Delsarte–Yudin and Cohn–Woo three-point bounds for 41 axes on ℝP⁴ with the Riesz repulsion 1/r⁴

N = 41 undirected axes in ℝ⁵ act as classical particles. Two at an angle θ have the distance r = sin θ. The energy E sums 1/r⁴ over all 820 pairs, and E₀ is its minimum.

Bounds are rounded outwards (lower ones down, upper ones up). The percentages that pairs and triples leave or close come from the printed bounds.

With t = cos²θ, a pair has f(t) = 1/(1 − t)². The zonal polynomials of ℝP⁴ are P₁ = (5t − 1)/4, P₂ = (21t² − 14t + 1)/8, P₃ = (429t³ − 495t² + 135t − 5)/64, P₄ = (2431t⁴ − 4004t³ + 2002t² − 308t + 7)/128, … By the addition theorem, each structure factor S_k = 1 + (2/41) Σ_pairs P_k(t) is a sum of squares. For h = Σ c_k P_k,
E = 840.5 c₀ − 20.5 h(1) + Σ_pairs (f − h) + 20.5 Σ_(k≥1) c_k S_k,
so E₀ ≥ 840.5 c₀ − 20.5 h(1) if h ≤ f and c₁, c₂, … ≥ 0.

Where should h touch f? The uniform moments are ⟨t^j⟩ = 1/5, 3/35, 1/21, 1/33, … If S₁ to S_m vanished, a particle's 40 partners would have Σ t^j = 41⟨t^j⟩ − 1 = 36/5, 88/35, 20/21, 8/33, … up to j = m. Rule m, the Gauss or Radau quadrature for these sums, puts w partners at each root t of a polynomial. As f's derivatives are nonnegative, its Hermite interpolant there is an h ≤ f. Each has c_k ≥ 0, and proves E₀ ≥ 20.5 Σ w f. The last column is the rule's own 1 + Σ w P_(m+1)(t), which no real configuration can make negative. All entries are calculated from the unrounded t and w.
m | polynomial | t (w) | f(t) | lower bound | S_(m+1)
1 | 50t − 9 | 0.180 (40) | 1.487 | 1219 | −3.2
2 | t(63t − 22) | 0 (19.38), 0.349 (20.62) | 1.000, 2.361 | 1395.2 | −0.50
3 | 273t² − 112t + 3 | 0.029 (22.85), 0.381 (17.15) | 1.060, 2.614 | 1415.51 | 2.3
At m = 4, the rule has a root outside (0, 1). Rule 3 has S₅ = 1.1, S₆ = −0.21, S₇ = 1.9, S₈ = 0.82, S₉ = 1.0. Imposing S_k ≥ 0 up to k = 16 gives 1416.00.

For an explicit h of degree 3, round the nodes to 0.03, 0.03, 0.38, 0.38 (doubled where h is tangent). Calculated unrounded and shown to 5 decimals, f's divided differences are
order 0: 1.06281, 1.06281, 2.60146, 2.60146
order 1: 2.19137, 4.39613, 8.3918
order 2: 6.29932, 11.4162
order 3: 14.61965
h = 1.06281 + 2.19137(t − 0.03) + 6.29932(t − 0.03)² + 14.61965(t − 0.03)²(t − 0.38)
= 0.99774 + 2.15989t − 0.13332t² + 14.61965t³
= 2.11446 + 6.97304 P₁ + 6.37543 P₂ + 2.18102 P₃.
Here f − h = (t − 0.03)²(t − 0.38)² f⁽⁴⁾(ξ)/24 ≥ 0, h(1) = 17.64395 and E₀ ≥ 1415.5.

Could real particles follow rule 3? Call its shells A, B. The polynomials ℓ_a = Σ ℓ_ak P_k that are 1 on shell a and 0 on the others are 0.5145 − 2.2686 P₁, 0.4855 + 2.2686 P₁. Sums of their products would be uniform averages, so a pair in shell c, at t, would carry 41 Σ ℓ_ak ℓ_bk P_k(t)/n_k − ℓ_a(1)δ_bc − ℓ_b(1)δ_ac triangles with the other sides a and b, where n_k = 1, 14 counts harmonics. The table uses the unrounded t and ℓ.
ab on c | Gram determinant (best signs) | count
AA on A | 0.923 | 11.138
AB on A | 0.597 | 10.713
BB on A | 0.338 | 6.437
AA on B | 0.597 | 14.273
AB on B | 0.338 | 8.577
BB on B | 0.327 | 7.573
The counts aren't all integers.

For three distinct particles x, y, z let u = x·y, v = x·z, p = y·z − uv and q = (1 − u²)(1 − v²). The zonal polynomials of the azimuths about x become Q₀ = 1, Q₁ = p, Q₂ = (4p² − q)/3, Q₃ = 2p³ − pq, Q₄ = (16p⁴ − 12p²q + q²)/5, Q₅ = (16p⁵ − 16p³q + 3pq²)/3, … Averaged over triples, for i, j of the parity of k, M_k[i, j] = 39⟨u^i v^j Q_k⟩ + ⟨u^(i+j) (1 − u²)^k⟩ is positive semidefinite, by the same addition theorem, and the Gram determinant requires q ≥ p². A semidefinite program adds this up to total degree D, and interval arithmetic verifies its bound.
D | moments | nearest shells t (w) with w > 0.06, uncertified | lower bound | seconds
12 | 33 | 0 (7.1), 0.05 (16), 0.38 (16.9) | no gain | 0.7
16 | 63 | 0 (6.9), 0.04 (14.4), 0.12 (2.1), 0.38 (16.6) | 1416.61 | 2.1
20 | 107 | 0.0002 (9.1), 0.03 (9.1), 0.1 (5.2), 0.35 (4.6), 0.4 (12) | 1417.32 | 4.4
24 | 168 | …, 0.02 (14.2), 0.12 (5), 0.27 (0.7), 0.39 (15.1), 0.45 (0.6) | 1417.72 | 90

The best of 1000 numerical descents has, numerically, 17 kinds of site, with t from 0 to 0.527. Its verified energy gives 1417.72 ≤ E₀ ≤ 1421.65. Pairs alone leave 0.40% of the upper bound. Triples close 0% of that at D = 12, 10.8% at D = 16, 23.4% at D = 20 and 30.4% at D = 24, leaving 0.28%.

At D = 20 the gain over pairs (uncertified) falls to 64% without M₁, 60% without M₂ and 58% without M₃. It stays above 95% without any one of q ≥ p², M₀, M₄ and M₅. These tests don't cover the other constraints. At D = 24, S₁ to S₇ are 0, 0, 0.00058, 2.4, 0.82, 0.34, 1.3 in the relaxed optimum (where 0 means under 10⁻⁴) and 0.00014, 0.0049, 0.015, 2.4, 0.67, 0.56, 1.2 in the trial. On the trial, the certificate's slack comes from penalized triangles (49%), M₃ (18%), M₄ (10%), M₂ (9%), M₀ (6%) and smaller terms (8%). No pair's slack can exceed the gap, so interval bounds on it show that a ground state has every r ≥ 0.34.